Boundary terms in a cluster bound for the ionic Hubbard model on a two-dimensional net with triangles, four-rings and four sites per cell at n = 3/4

Spin-½ electrons move on an infinite two-dimensional lattice with sites A, B, C and D in each cell. Each cell's bonds, with the far end's cell offset in brackets, are of four types:
  α: A–B
  β: A–C, A–D, B–C, B–D
  γ: A–A(1,0), B–B(1,0)
  δ: A–B(1,1)
Coordination numbers are 6 for A and B, and 2 for C and D.

  H = −Σ_bonds t T_ij + Σ_sites [U d_i + ε n_i],

with T_ij = Σ_σ (c†_iσ c_jσ + h.c.), n_i = n_i↑ + n_i↓ and d_i = n_i↑ n_i↓. Here t = 1 and U = 6; ε = 0.5 on A and B; ε = −0.5 on C and D. There are n = 3/4 electrons per site, or 3 per cell, and e is the ground-state energy per site.

Take the cluster A00 B00 C00 D00 A10 B11, with sites numbered 1 to 6 in that order. Sites are named by position, so B10 is site B of cell (1,0). Which equalities between the means of equivalent operators raise its lower bound on e most, starting from equal weights?

Bounds are rounded outwards (lower ones down, upper ones up). Gaps and percentages come from the printed numbers.

Averaging a ground state over the lattice's symmetries keeps its energy and gives equivalent terms equal means. The equivalent sites are A ~ B and C ~ D. So if a cluster operator h has the same total coefficient, for each type of term, as one cell of H − μ Σ n_i, then 4e − 3μ = ⟨h⟩, which is at least the lowest level λ of h over all sectors of particle number and Sᶻ. Each bound has its own best μ, and a cluster's means refer to a mixture of the lowest states of h with the right density. The cluster has the bonds α 12, β 13 14 23 24, γ 15, δ 16. Equal weights give
  h = −(T_12 + T_13 + T_14 + T_16 + T_23 + T_24) − 2 T_15 + 3(d_1 + d_2 + d_5 + d_6) + 6(d_3 + d_4) + 0.25(n_1 + n_2 + n_5 + n_6) − 0.5(n_3 + n_4) − μ[0.5(n_1 + n_2 + n_5 + n_6) + (n_3 + n_4)],
and e ≥ −1.5184 at μ ≈ 0.61. The largest sector has 400 states. Some of the means that should agree are (uncertified)
  d_1 0.135, d_2 0.055, d_5 0.064, d_6 0.012;
  n_1 0.832, n_2 0.642, n_5 0.762, n_6 0.603;
  T_13 0.460, T_23 0.966.

Upper bounds come from trial states. Uncorrelated sites, filled at random so as to minimize just the on-site terms, have energy −0.125. A Hartree–Fock state (local spins up to 0.42, a net spin of 0.03 per site) gives e ≤ −0.9549. Separate strips holding 15/16 of the bonds, in matrix-product states of bond dimension 120, give e ≤ −1.0313. A gap is the distance from a lower bound to −1.0313, relative to the energy −0.125 + 1.0313 = 0.9063 gained over the uncorrelated sites.

If operators F and G are equivalent in the lattice, a multiple of F − G may be added to h, and the best one forces ⟨F⟩ = ⟨G⟩. Below, operators are averaged over the permutations generated by (3 4). We write S_i for the spin at i, X_ij = Σ_σ (c†_iσ c_jσ + h.c.) n_i,−σ, Y_ij = Σ_σ (c†_iσ c_jσ + h.c.)(n_i,−σ − n_j,−σ)² and R_kij = c†_k↑ c†_k↓ (c_i↓ c_j↑ + c_j↓ c_i↑) + h.c. For the five types of operator whose means disagree most, among simple ones on up to three orbitals, imposing just the most violated relation gives
  n_1 T_23 − n_2 T_13, with mean 0.572: e ≥ −1.4526;
  T_23 − T_13, with mean 0.506: e ≥ −1.4761;
  n_3 T_24 − n_3 T_14, with mean 0.388: e ≥ −1.4741;
  Y_23 − Y_13, with mean 0.272: e ≥ −1.5039;
  X_16 − X_61, with mean 0.246: e ≥ −1.4912.
Each step below makes such trials and keeps the best, reoptimizing all coefficients. An arrow is a translation, and ~ another symmetry.
step | F | G | their sites | ⟨F⟩, ⟨G⟩ before | both after | lower bound | its rise as a share of the starting gap
1 | n_1 T_23 | n_2 T_13 | A00 B00 C00 ~ B00 A00 C00 | 0.745, 0.173 | 0.438 | −1.4526 | 14%
2 | d_1 | d_6 | A00 ~ B11 | 0.107, 0.007 | 0.062 | −1.4086 | 9.0%
3 | n_3 T_24 | n_3 T_14 | C00 B00 D00 ~ C00 A00 D00 | 0.748, 0.613 | 0.669 | −1.3990 | 2.0%
4 | n_3 S_1·S_4 | n_3 S_2·S_4 | C00 A00 D00 ~ C00 B00 D00 | −0.092, −0.155 | −0.113 | −1.3933 | 1.2%
5 | X_13 | X_23 | A00 C00 ~ B00 C00 | 0.227, 0.176 | 0.216 | −1.3890 | 0.9%
6 | X_65 | X_56 | B11 A10 ~ A10 B11 | 0.347, 0.197 | 0.222 | −1.3851 | 0.8%
7 | R_213 | R_123 | B00 A00 C00 ~ A00 B00 C00 | 0.136, 0.094 | 0.110 | −1.3814 | 0.8%
8 | d_1 | d_5 | A00 → A10 | 0.064, 0.042 | 0.058 | −1.3789 | 0.5%
9 | T_23 | T_13 | B00 C00 ~ A00 C00 | 0.719, 0.699 | 0.700 | −1.3780 | 0.2%
10 | X_31 | X_32 | C00 A00 ~ C00 B00 | 0.206, 0.183 | 0.199 | −1.3765 | 0.3%
11 | d_1 T_23 | d_2 T_13 | A00 B00 C00 ~ B00 A00 C00 | 0.022, 0.013 | 0.019 | −1.3744 | 0.4%
12 | n_1 n_3 n_4 | n_2 n_3 n_4 | A00 C00 D00 ~ B00 C00 D00 | 0.356, 0.341 | 0.351 | −1.3736 | 0.2%
13 | X_51 | X_15 | A10 A00 ~ A00 A10 | 0.282, 0.268 | 0.274 | −1.3730 | 0.1%
14 | n_2 d_5 | n_5 d_2 | B00 A10 ~ A10 B00 | 0.026, 0.021 | 0.023 | −1.3726 | 0.1%
15 | n_1 | n_5 | A00 → A10 | 0.656, 0.616 | 0.648 | −1.3716 | 0.2%

At step 2 the largest mismatch, 0.293 between n_2 and n_6, would have gained 0.0095, against 0.0440 for the one kept. Steps 1, 3, 4, 5, 6, 7, 10, 11, 12, 13 and 14 bring in operators that h did not contain. Rounded to three decimals, the final certificate, at μ = 0.6, adds to h
  −0.14(n_1 T_23 − n_2 T_13) + 2.946(d_1 − d_6) + 0.292(n_3 T_24 − n_3 T_14) + 1.174(n_3 S_1·S_4 − n_3 S_2·S_4) + 0.371(X_13 − X_23) + 0.094(X_65 − X_56) + 0.237(R_213 − R_123) + 1.955(d_1 − d_5) + 0.686(T_23 − T_13) + 0.386(X_31 − X_32) + 2.297(d_1 T_23 − d_2 T_13) + 0.396(n_1 n_3 n_4 − n_2 n_3 n_4) + 0.553(X_51 − X_15) + 0.238(n_2 d_5 − n_5 d_2) + 0.197(n_1 − n_5).
With 0, 1, 2, … electrons the lowest levels are about 0.00, −3.63, −6.41, −7.09, −7.286, −7.286, −7.287, −6.91, −6.00, −4.03, −0.80, 7.47, 19.20. The proved minimum gives e ≥ [−7.2867 + 0.6 × 3]/4 ≥ −1.3717. A separate certificate, not shown, has less rounded coefficients, and its own minimum over all particle numbers gives −1.3716.

Optimizing the weights of H's terms imposes 7 relations and gives −1.3788. Whole families, with P_ij = c†_i↑ c†_i↓ c_j↓ c_j↑ + h.c. and S_ij = ½ c†_i σ c_j + h.c. (σ being the Pauli matrices), add to that:
family | more relations | lower bound | share of that gap closed
+ X_ij | 7 | −1.3731 | 1.6%
+ n_i d_j | 7 | −1.3745 | 1.2%
+ d_k S_i·S_j | 3 | −1.3758 | 0.9%
+ S_k·S_ij | 3 | −1.3759 | 0.8%
+ n_k S_i·S_j | 3 | −1.3763 | 0.7%
+ S_i·S_j | 1 | −1.3771 | 0.5%
+ d_k T_ij | 3 | −1.3773 | 0.4%
+ R_kij | 3 | −1.3774 | 0.4%
+ Y_ij | 1 | −1.3782 | 0.2%
+ d_i d_j | 1 | −1.3785 | 0.1%
+ n_k T_ij | 3 | −1.3786 | 0.1%
+ the families on up to two orbitals together | 19 | −1.3704 | 2.4%
+ the families on up to three orbitals together | 38 | −1.3703 | 2.4%
The first eight families' largest mismatches at the optimized weights are X_65 0.307 against X_56 0.259; n_6 d_5 0.010 against n_5 d_6 0.002; d_1 S_3·S_4 0.003 against d_2 S_3·S_4 0.001; S_2·S_34 −0.049 against S_1·S_34 −0.090; n_3 S_1·S_4 −0.104 against n_3 S_2·S_4 −0.134; S_1·S_3 −0.092 against S_2·S_3 −0.132; d_1 T_34 −0.039 against d_2 T_34 −0.047; R_213 0.127 against R_123 0.103.
The families n_k n_i n_j, n_i n_j and P_ij, with three relations in all, gain next to nothing alone and have no row. The last row took 4 s from a warm start, and the 15 chosen relations reach 99.1% of its gain over their starting point.

The gap 0.3390 of the best bound splits among the terms of H by the difference of their uncertified means:
term | coefficient per site | mean in the bound | in the best trial state | part of the gap
d_i on A and B | 3 | 0.0529 | 0.0313 | −0.065
n_i on A and B | 0.25 | 0.6457 | 0.5979 | −0.012
d_i on C and D | 3 | 0.0267 | 0.0396 | 0.039
n_i on C and D | −0.25 | 0.8544 | 0.9021 | −0.012
T_ij on α bonds | −0.25 | 0.6280 | 1.0480 | −0.105
T_ij on β bonds | −1 | 0.7074 | 0.7468 | −0.039
T_ij on γ bonds | −0.5 | 1.0474 | 0.2171 | 0.415
T_ij on δ bonds | −0.25 | 0.6749 | 0.2027 | 0.118

Result: −1.3703 ≤ e ≤ −1.0313, a gap of 37%. The lower bound comes from adding the families on up to three orbitals together, by a separate certificate that is not shown. The best mean-field energy found, −0.9549, is too high by 0.0764 to 0.4154.